Free energy of edge covers on the square lattice

Each edge of the infinite square lattice is empty (0) or carries a bond (1). A vertex has Boltzmann weight 2 with one bond or three bonds; 3 with two bonds in line; 1 with two bonds at a right angle or four bonds; and is otherwise forbidden. Bound κ = lim Z^(1/N), where Z sums these weights on a rectangle of N vertices, with the outgoing edges free. The free energy per vertex is −kT ln κ.

Bounds are rounded outwards (lower ones down, upper ones up), and the gaps between them come from the printed numbers.

Let λₙ and μₙ be the growth factors of Z per row on an open strip and on a cylinder, with rows of n vertices. Building Z column by column instead uses a matrix S that is symmetric, because the weights are mirror symmetric. Rayleigh's principle for S, with half of a strip as trial vector, gives κ^(n−m) ≥ λₙ/λₘ for even m < n, and tr Sⁿ gives κⁿ ≤ μₙ for even n (Calkin–Wilf).

Each growth factor is the top eigenvalue of a transfer matrix T, in which a row stands for the n edges that lead to the next. Rows equivalent under spatial symmetry form one class. Entry (i, j) sums the weights of all rows of class j that can follow one of class i. Rows that are forbidden, or that nothing can follow, are left out.

With no vertices a row is one free edge, so λ₀ = 2.
Strip of 1, on 0, 1: T = [7 6; 6 8], so λ₁ = (15 + √145)/2 ≈ 13.521.
Strip of 2, on 00, 01, 11: T = [29 42 18; 21 43 24; 18 48 34] has the characteristic factor x³ − 106x² + 1337x − 1358, so λ₂ ≈ 91.559.
Cylinder of 2, joined both ways round, on 00, 01, 11: T = [17 20 10; 10 21 12; 10 24 18] has the characteristic factor x³ − 56x² + 453x − 630, so μ₂ ≈ 46.562.
Strip of 3, on 000, 001, 010, 011, 101, 111: T = [115 174 78 126 63 54; 87 170 63 135 75 72; 78 126 77 150 54 72; 63 135 75 179 72 102; 63 150 54 144 87 98; 54 144 72 204 98 144] maps (42, 42, 39, 44, 42, 51) to (26124, 26013, 24111, 27343, 26040, 31560), so 24111/39 ≤ λ₃ ≤ 26124/42. Numerically, λ₃ ≈ 620.07.
Cylinder of 3, on 000, 001, 011, 111: T = [63 138 93 28; 46 111 100 36; 31 100 119 52; 28 108 156 76] maps (23, 21, 22, 27) to (7149, 6561, 6835, 8396), so 6835/22 ≤ μ₃ ≤ 6561/21. Numerically, μ₃ ≈ 311.33.
Strip of 4, on 0000, 0001, 0010, 0011, 0101, 0110, 0111, 1001, 1011, 1111: T = [461 690 636 522 468 225 378 261 378 162; 345 682 495 528 471 189 411 321 468 216; 318 495 556 510 420 252 468 189 387 216; 261 528 510 619 474 243 561 243 537 306; 234 471 420 474 429 225 523 225 477 294; 225 378 504 486 450 337 642 162 432 306; 189 411 468 561 523 321 759 216 600 432; 261 642 378 486 450 162 432 397 574 290; 189 468 387 537 477 216 600 287 663 416; 162 432 432 612 588 306 864 290 832 610] maps (26, 26, 24, 27, 24, 25, 29, 26, 27, 33) to (109441, 108896, 100695, 114102, 100727, 104713, 120639, 108440, 114208, 139288), so 120639/29 ≤ λ₄ ≤ 114208/27. Numerically, λ₄ ≈ 4199.4.
Cylinder of 4, on 0000, 0001, 0011, 0101, 0111, 1111: T = [257 712 532 248 376 82; 178 581 500 220 421 108; 133 500 529 222 524 154; 124 440 444 195 484 150; 94 421 524 242 657 220; 82 432 616 300 880 322] maps (39, 36, 37, 33, 39, 48) to (82123, 75221, 77914, 69615, 82379, 101218), so 75221/36 ≤ μ₄ ≤ 82379/39. Numerically, μ₄ ≈ 2104.5.

Each eigenvalue lies between a Rayleigh quotient and the largest ratio (Tv)ᵢ/vᵢ of a positive vector (Collatz–Wielandt), and what follows uses those enclosures unrounded, or the exact values. The table takes the best m, and gives the least gap so far in ln κ over the estimated entropy, Δ ≈ 1.26 per vertex.
n | m | κ ≥ | κ ≤ | gap/Δ | time
1 | 0 | 6.7603 | – | – | <0.01 s
2 | 0 | 6.7660 | 6.8237 | 0.67% | <0.01 s
3 | 2 | 6.7723 | – | 0.60% | <0.01 s
4 | 2 | 6.77240 | 6.77310 | 0.0082% | <0.01 s
5 | 4 | 6.77248 | – | 0.0073% | <0.01 s
6 | 4 | 6.772488 | 6.772503 | 0.00018% | <0.01 s
7 | 6 | 6.772491 | – | 0.00014% | <0.01 s
8 | 6 | 6.77249141 | 6.77249178 | 4.3×10⁻⁶% | <0.01 s
9 | 8 | 6.77249151 | – | 3.2×10⁻⁶% | <0.01 s
10 | 8 | 6.772491518 | 6.772491529 | 1.3×10⁻⁷% | <0.01 s

The trial vector may also weight the states 0, 1 along each side of the strip: (19, 20) lifts √(λ₂/λ₀) from 6.7660 to 6.7685, and (19, 20) lifts √(λ₄/λ₂) from 6.77240718 to 6.77249108.

Altogether 1.9128690425 ≤ ln κ ≤ 1.9128690442. With all weights raised to the powers 1 ∓ 0.0001, μ₁₀ gives κ ≤ 6.772047885 and κ ≤ 6.772935211. As ln κ is convex in that power, chords to κ ≥ 6.772491518 bound its slope, the mean log weight per vertex: 0.655072 ≤ ⟨ln w⟩ ≤ 0.655119. So the entropy has 1.257750 ≤ ln κ − ⟨ln w⟩ ≤ 1.257798.